The Hartree–Fock weight in CuBr, from energy moments

CuBr has a bond of 2.23 Å, with z pointing from Cu to Br. Ĥ is the Coulomb Hamiltonian of 6 electrons (58 more are frozen) in 11 orbitals: 14σ² 7π⁴ of Hartree–Fock (RHF) in def2-TZVP, and the span of their 8 most occupied MP2 natural virtuals. Its rounded integrals define a finite-basis problem, not the continuum one. Energies are in mEh, with totals counted from E(RHF) = −4211.408 Eh. The Fock levels are 14σ −387 (81% on Br), 7π −359 (98% on Br), 15σ 395, 8π 523, 16σ 632, 3δ 649 and 9π 674. Percentages are uncertified weights of orbitals on atoms and, below, of vectors in excitations i → a of the RHF determinant (only the largest are listed).

ψ is the lowest of 2345 ¹A₁ states (in C₂v), with energy E₀. Bound w = |⟨Φ|ψ⟩|², for the RHF determinant Φ, from its Lanczos coefficients a_k (diagonal) and b_k, which encode its energy moments, and a sharp floor under the second level. Bounds are rounded outwards. Widths are taken from the printed bounds; other table entries, intermediate steps and diagnostics use unrounded values.

As exceptions, (V/D)², the share of the variance and the share of the slack come from the printed numbers.

The second ¹A₁ level (78% 14σ → 15σ), rounded down, is β = 432. A verified Cholesky factorization of Ĥ − β plus a rank-one term proves that only ψ lies below it (this step needs the whole matrix, and is not timed below). So w is Φ's whole weight below 432. These are the heaviest excitations in ψ, each with the norm V and mean energy D of its part of ĤΦ, and the first-order weight (V/D)² (all uncertified):
excitation | coupling V | energy D | (V/D)² | weight in ψ
7π² → 3δ² | 193 | 1608 | 0.014 | 0.011
7π² → 8π² | 132 | 1346 | 0.0096 | 0.0068
14σ 7π → 15σ 8π | 130 | 1296 | 0.010 | 0.0065
14σ 7π → 8π 3δ | 134 | 1454 | 0.0085 | 0.0054
7π² → 9π² | 130 | 1606 | 0.0066 | 0.0050

Their V² make up 63% of the variance, b₁² = 412.03². With a₁ = 0, Cantelli's inequality gives w ≥ 432²/(432² + 412.03²) ≈ 0.523. Next, a₂ = 1716.92, so the Ritz values are 858.46 ∓ √(858.46² + 412.03²) = −93.76 and 1810.68. As E₀ is below the first, averaging (Ĥ − 1810.68)² in Φ gives w ≤ (412.03² + 1810.68²)/1904.44² ≈ 0.951 (Gauss). For the other side, the pivots of the Lanczos matrix minus β start from d₁ = −432, with d₂ = 1716.92 − 432 + 412.03²/432 = 1677.9. Closing the chain with a* = β + b₂²/d₂ = 432 + 488.29²/1677.9 = 574.1 makes β an eigenvalue, with the levels −114.3, 432 and 1973.4 (Gauss–Radau) and the lowest eigenvector (1, −0.2775, 0.1968). No spectrum with these moments has less weight below β (Chebyshev–Markov–Stieltjes), so w ≥ 1/(1 + 0.2775² + 0.1968²) ≈ 0.896.

Repeating this for 6 steps (31 ms to find a_k and b_k), the lowest levels also enclose E₀ (Lehmann, Ritz). The last column uses the uncertified w = 0.94421:
k | a_k | b_k | d_k | a* | E₀ ≥ | E₀ ≤ | w ≥ | w ≤ | width/(1 − w)
1 | 0 | 412 | −432 | 39 | −393.0 | 0 | 0.523 | 1 | 8.5
2 | 1717 | 488 | 1678 | 574 | −114.4 | −93.7 | 0.896 | 0.951 | 0.99
3 | 2903 | 733 | 2329 | 663 | −99.2 | −97.8 | 0.9407 | 0.9453 | 0.082
4 | 2148 | 1088 | 1485 | 1229 | −98.49 | −98.20 | 0.9432 | 0.9445 | 0.023
5 | 3379 | 903 | 2150 | 811 | −98.309 | −98.275 | 0.94409 | 0.94427 | 0.0032
6 | 2384 | 1130 | 1573 | 1243 | −98.2923 | −98.2851 | 0.944187 | 0.944231 | 0.00079

At k = 3, 76% of the slack is in the lower bound, whose spectrum puts 0.0069 at 432. The true second level has 3.6×10⁻⁵, and the heaviest excited levels have 0.0034 at 1463 (28% 7π² → 8π 9π), 0.0031 at 1744 (16% 7π³ → 15σ 16σ 9π) and 0.026 at 1753 (16% 14σ 7π → 16σ 9π), uncertified. Lowering β to 167 or 8 would leave w ≥ 0.931 or 0.878. Knowing E₀ = −98.29 would give Eckart's w ≥ 432/530.29 ≈ 0.814, and Gordon's w ≤ 1/(1 + (98.29/412.03)²) ≈ 0.947, and then [0.9382, 0.9446] at k = 2, [0.94372, 0.94426] at k = 3 and [0.94411, 0.94423] at k = 4.

Varying Cu–Br, with new orbitals each time:
Cu–Br | b₁ | a₂ | b₂ | β | w ≥ (Cantelli) | w at k = 2 | w later | heaviest excitation
2.00 Å | 393 | 1697 | 466 | 451 | 0.568 | [0.907, 0.954] | [0.9452, 0.9490] at k = 3 | 1.0% 7π² → 3δ²
2.23 Å | 412 | 1717 | 488 | 432 | 0.523 | [0.896, 0.951] | [0.9407, 0.9453] at k = 3 | 1.1% 7π² → 3δ²
2.50 Å | 423 | 1716 | 508 | 376 | 0.441 | [0.876, 0.949] | [0.9389, 0.9410] at k = 4 | 1.1% 7π² → 3δ²
2.70 Å | 425 | 1708 | 516 | 333 | 0.380 | [0.861, 0.948] | [0.9362, 0.9393] at k = 4 | 1.1% 7π² → 3δ²